Ground-state bootstrap of a double well coupled to two harmonic modes

On the whole of ℝ³, with ħ = 1, H = ½(p_x² + p_y² + p_z²) + V and
  V = 0.25(x² − 2)² + 0.25x + (y − x²)² + 3(z − x²/2)².
Bound the ground energy E₀ on both sides.

Bounds, including derived ones, are rounded outwards (lower ones down, upper ones up). Widths, growth factors and percentages come from the printed numbers, and keep two significant digits.

Expanded, V = 2x⁴ − 2x²y − 3x²z − x² + y² + 3z² + 0.25x + 1. The partial derivatives of V are
  V_x = 8x³ − 4xy − 6xz − 2x + 0.25
  V_y = −2x² + 2y
  V_z = −3x² + 6z
Stationarity, ⟨[H, O]⟩ = 0, gives
  O = xp_x: ⟨p_x²⟩ = 8⟨x⁴⟩ − 4⟨x²y⟩ − 6⟨x²z⟩ − 2⟨x²⟩ + 0.25⟨x⟩
  O = yp_y: ⟨p_y²⟩ = −2⟨x²y⟩ + 2⟨y²⟩
  O = zp_z: ⟨p_z²⟩ = −3⟨x²z⟩ + 6⟨z²⟩
  O = p_x: 8⟨x³⟩ − 4⟨xy⟩ − 6⟨xz⟩ − 2⟨x⟩ + 0.25 = 0
  O = p_y: −2⟨x²⟩ + 2⟨y⟩ = 0
So E₀ = ⟨ε⟩, with ε = 6x⁴ − 5x²y − 7.5x²z − 2x² + 2y² + 6z² + 0.375x + 1.

Every state has ⟨O†O⟩ ≥ 0, and the ground state also has ⟨O†[H, O]⟩ ≥ 0, as O cannot lower its energy. For O = ∂_x + W, with a polynomial W, these are ⟨P⟩ ≥ 0 and ⟨N⟩ ≥ 0, where
  P = xV_x + W² − W_x, N = ½V_xx − 2WV_x + 0.5|∇W|², and likewise in the other variables.

From below:
  O = ∂_x + 0.3 + 0.2x + 0.1y + 0.1z − 0.2x²: P₁ = 8.04x⁴ − 0.08x³ − 4.04x²y − 6.04x²z − 2.08x² + 0.04xy + 0.04xz + 0.01y² + 0.02yz + 0.01z² + 0.77x + 0.06y + 0.06z − 0.11
  O = ∂_y + 1.4y − 1.4x²: P₂ = 1.96x⁴ − 5.92x²y + 3.96y² − 1.4
  O = ∂_z + 2.4z − 1.2x²: P₃ = 1.44x⁴ − 8.76x²z + 11.76z² − 2.4
  ε − 0.5P₁ − 0.5P₂ − 0.5P₃ = 0.28x⁴ + 0.04x³ − 0.02x²y − 0.1x²z − 0.96x² − 0.02xy − 0.02xz + 0.015y² − 0.01yz + 0.115z² − 0.01x − 0.03y − 0.03z + 2.955
This equals 1.86 + vᵀGv, where the positive pivots of G's Gaussian elimination show that it is a sum of squares:
  v = (z, y, x², x, 1), G = [0.115, −0.005, −0.05, −0.01, −0.015; −0.005, 0.015, −0.01, −0.01, −0.015; −0.05, −0.01, 0.28, 0.02, −0.49; −0.01, −0.01, 0.02, 0.02, −0.005; −0.015, −0.015, −0.49, −0.005, 1.095], pivots ≈ 0.12, 0.015, 0.25, 0.012, 0.030
Hence E₀ ≥ 1.86.

Give weight 1 to x and weight 2 to y, z and each momentum. Both conditions, for all O up to a total weight, and stationarity, for products of two such O, form a semidefinite program in the moments. Its least and greatest ⟨H⟩ bound E₀, and its duals are checked exactly. The width between the bounds is relative to the zero-point energy, E₀ − min V ≈ 3.55.

constraints | free moments | lower | upper | width | seconds
⟨V⟩ with position moments only | 13 | −0.3611 | none | — | 0.01
weight 2, without ⟨O†[H, O]⟩ ≥ 0 | 9 | 1.98 | none | — | 0.02
weight 2 (8 operators) | 10 | 1.98 | 4.14 | 0.61 | 0.04
weight 3 (14 operators) | 28 | 3.161 | 3.45 | 0.081 | 0.06
weight 4 (35 operators) | 60 | 3.18352 | 3.1862 | 7.5×10⁻⁴ | 0.7
weight 5 (56 operators) | 136 | 3.184206 | 3.184245 | 1.1×10⁻⁵ | 5
weight 6 (112 operators) | 221 | 3.18422589 | 3.18422597 | 2.3×10⁻⁸ | 79

Trial states give E₀ ≤ 3.35 (Hartree product) and E₀ ≤ 3.1842314 (24 oscillator states a variable). The bootstrap's upper bound passes the first at weight 4.

With constraints left out at weight 4, each bound's distance from the opposite end of the best interval, [3.18422589, 3.18422597], grows by the factor in brackets:

restriction | lower | upper
no O above weight 2 mixes variables | 3.113 (×100) | 3.57 (×200)
⟨O†O⟩ only without momenta | 2.35 (×1200) | 3.222 (×19)
⟨O†[H, O]⟩ ≥ 0 only to weight 3, stationarity kept | 3.172 (×17) | 3.42 (×120)
⟨O†O⟩ only to weight 3 | 3.1771 (×10) | 3.200 (×8.0)
no O of weight 4 acts on z | 3.1824 (×2.6) | 3.211 (×14)

The same constraints bound other means. The further columns are uncertified.

mean of | certified at weight 4 | a loose optimum at weight 2, without ⟨O†[H, O]⟩ ≥ 0 | Hartree product state
x | [−0.2909, −0.2852] | −0.033 | −0.13
y | [0.5487, 0.5530] | 2.06 | 0.37
z | [0.2743, 0.2765] | 1.03 | 0.18
x² | [0.5487, 0.5530] | 2.06 | 0.37
y² | [0.7818, 0.7871] | 4.59 | 0.49
z² | [0.3223, 0.3237] | 1.26 | 0.24
xy | [−0.2740, −0.2697] | −0.18 | −0.048
yz | [0.2231, 0.2258] | 2.12 | 0.067
xz | [−0.1470, −0.1448] | −0.094 | −0.024

The variance of x is at least 0.464, so the dipole sum rule makes its polarizability at least 4 × 0.464² ≥ 0.861. A Gaussian with variances 0.29, 0.35 and 0.2, centred at (−0.09, 0.3, 0.15), gives E₀ ≤ 3.420, above the best upper bound by 6.6% of the zero-point energy. The harmonic approximation min V + ½Σω, with min V ≈ −0.361 and ω ≈ 0.57, 2.07, 6.19, gives 4.054, which is provably too high.